Sharing out the kinetic energy in H₆⁵⁺ as a pentagonal pyramid

Nuclei 1–5 (charge 1) are at height z = 0, 2.55 from the z axis, at azimuths 0°, 72°, …, 288°; nucleus 6 (charge 1) is at (0,0,2.4). They are held fixed. An electron in ℝ³, at distances r₁, …, r₆ from them, has H = −½Δ − 1/r₁ − … − 1/r₆ in atomic units. How well do fragments of fewer than 6 nuclei bound its ground energy E from below?

Bounds are rounded outwards (lower ones down, upper ones up). Gaps, and the percentages of them closed, come from the printed bounds.

The point group C₅v makes the sites within {1–5} equivalent. The distances are
site | to 1 | to 2 | to 3 | to 4 | to 5 | to 6
1 | 0 | 2.998 | 4.85 | 4.85 | 2.998 | 3.50
6 | 3.50 | 3.50 | 3.50 | 3.50 | 3.50 | 0

If H is an average of Hamiltonians with charges on fewer sites, E is at least the average of their ground energies, since H's ground state is a trial state for each of these fragments. If each fragment's weight is shared among its images under C₅v, it's enough to match the total charges 5 on {1–5} and 1 on {6}. Single atoms do best with charge 6 each and the weights 5/6 and 1/6, which gives E ≥ −18. For more sites, a search with linear programs picks weights, and charges in steps of 0.5. Pairs are certified in spheroidal coordinates, larger fragments by Birman–Schwinger.

With nearest-neighbour pairs:
−½Δ − 3/r₁ − 3/r₂ (sites 2.998 apart) ≥ −5.512, weight 2/3
−½Δ − 3/r₁ − 3/r₆ (sites 3.50 apart) ≥ −5.361, weight 1/3
The charges add up: (2/3)(6) + (1/3)(3) = 5 on {1–5}; (1/3)(3) = 1 on {6}. So E ≥ −(2/3)(5.512) − (1/3)(5.361) ≥ −5.462.

With all pairs:
−½Δ − 3/r₁ − 3/r₃ (sites 4.85 apart) ≥ −5.120, weight 2/3
−½Δ − 3/r₁ − 3/r₆ (sites 3.50 apart) ≥ −5.361, weight 1/3
The charges add up: (2/3)(6) + (1/3)(3) = 5 on {1–5}; (1/3)(3) = 1 on {6}. So E ≥ −(2/3)(5.120) − (1/3)(5.361) ≥ −5.201.

With triples:
−½Δ − 2/r₁ − 2/r₂ − 2/r₄ (sites 2.998, 4.85, 4.85 apart) ≥ −3.153, weight 1/2
−½Δ − 2/r₁ − 2/r₃ − 2/r₆ (sites 4.85, 3.50, 3.50 apart) ≥ −3.172, weight 1/2
The charges add up: (1/2)(6) + (1/2)(4) = 5 on {1–5}; (1/2)(2) = 1 on {6}. So E ≥ −(1/2)(3.153) − (1/2)(3.172) ≥ −3.163.

With quadruples:
−½Δ − 1.5/r₁ − 1.5/r₂ − 1.5/r₃ − 1.5/r₄ (sites 2.998, 4.85, 4.85, 2.998, 4.85, 2.998 apart) ≥ −2.548, weight 1/3
−½Δ − 1.5/r₁ − 1.5/r₂ − 1.5/r₄ − 1.5/r₆ (sites 2.998, 4.85, 3.50, 4.85, 3.50, 3.50 apart) ≥ −2.533, weight 2/3
The charges add up: (1/3)(6) + (2/3)(4.5) = 5 on {1–5}; (2/3)(1.5) = 1 on {6}. So E ≥ −(1/3)(2.548) − (2/3)(2.533) ≥ −2.538.

All 6 nuclei together, with 17 Sturmian shells each, give −2.1592 ≤ E ≤ −2.1564 in 3.3 s. Gaps are measured from −2.1564.
fragments | site sets tried | lower | gap/(−E) | previous gap closed | added time
atoms | 2 | −18 | 735% | – | –
nearest-neighbour pairs | 2 | −5.462 | 153% | 79% | 0.2 s
all pairs | 3 | −5.201 | 141% | 8% | 0.1 s
triples | 4 | −3.163 | 47% | 67% | 11 s
quadruples | 3 | −2.538 | 18% | 62% | 14 s

By weight, the chosen pairs are 4.40 apart, against 3.78 over all 15 pairs. Searching again without one pair and its equivalents takes −5.201 to −6.641 for {1,6} and −5.462 for {1,3}. The pair bound lets each fragment choose its own state, with these uncertified moments:
state | ⟨−½Δ⟩ | ⟨1/r⟩ at 1–5 | ⟨1/r⟩ at 6
{1,3}, charges 3, 3 | 4.50 | 1.60 | –
{1,6}, charges 3, 3 | 4.48 | 1.64 | 1.64
all 6 | 0.36 | 0.400 | 0.516
On average they pay 4.49 of kinetic energy for 9.69 of attraction, where the real state pays 0.36 for 2.5.

The nuclei repel by at least 4.126, so the −3.163 from triples, unlike the atoms' bound, puts this geometry above −0.5, the energy of hydrogen and 5 distant bare nuclei.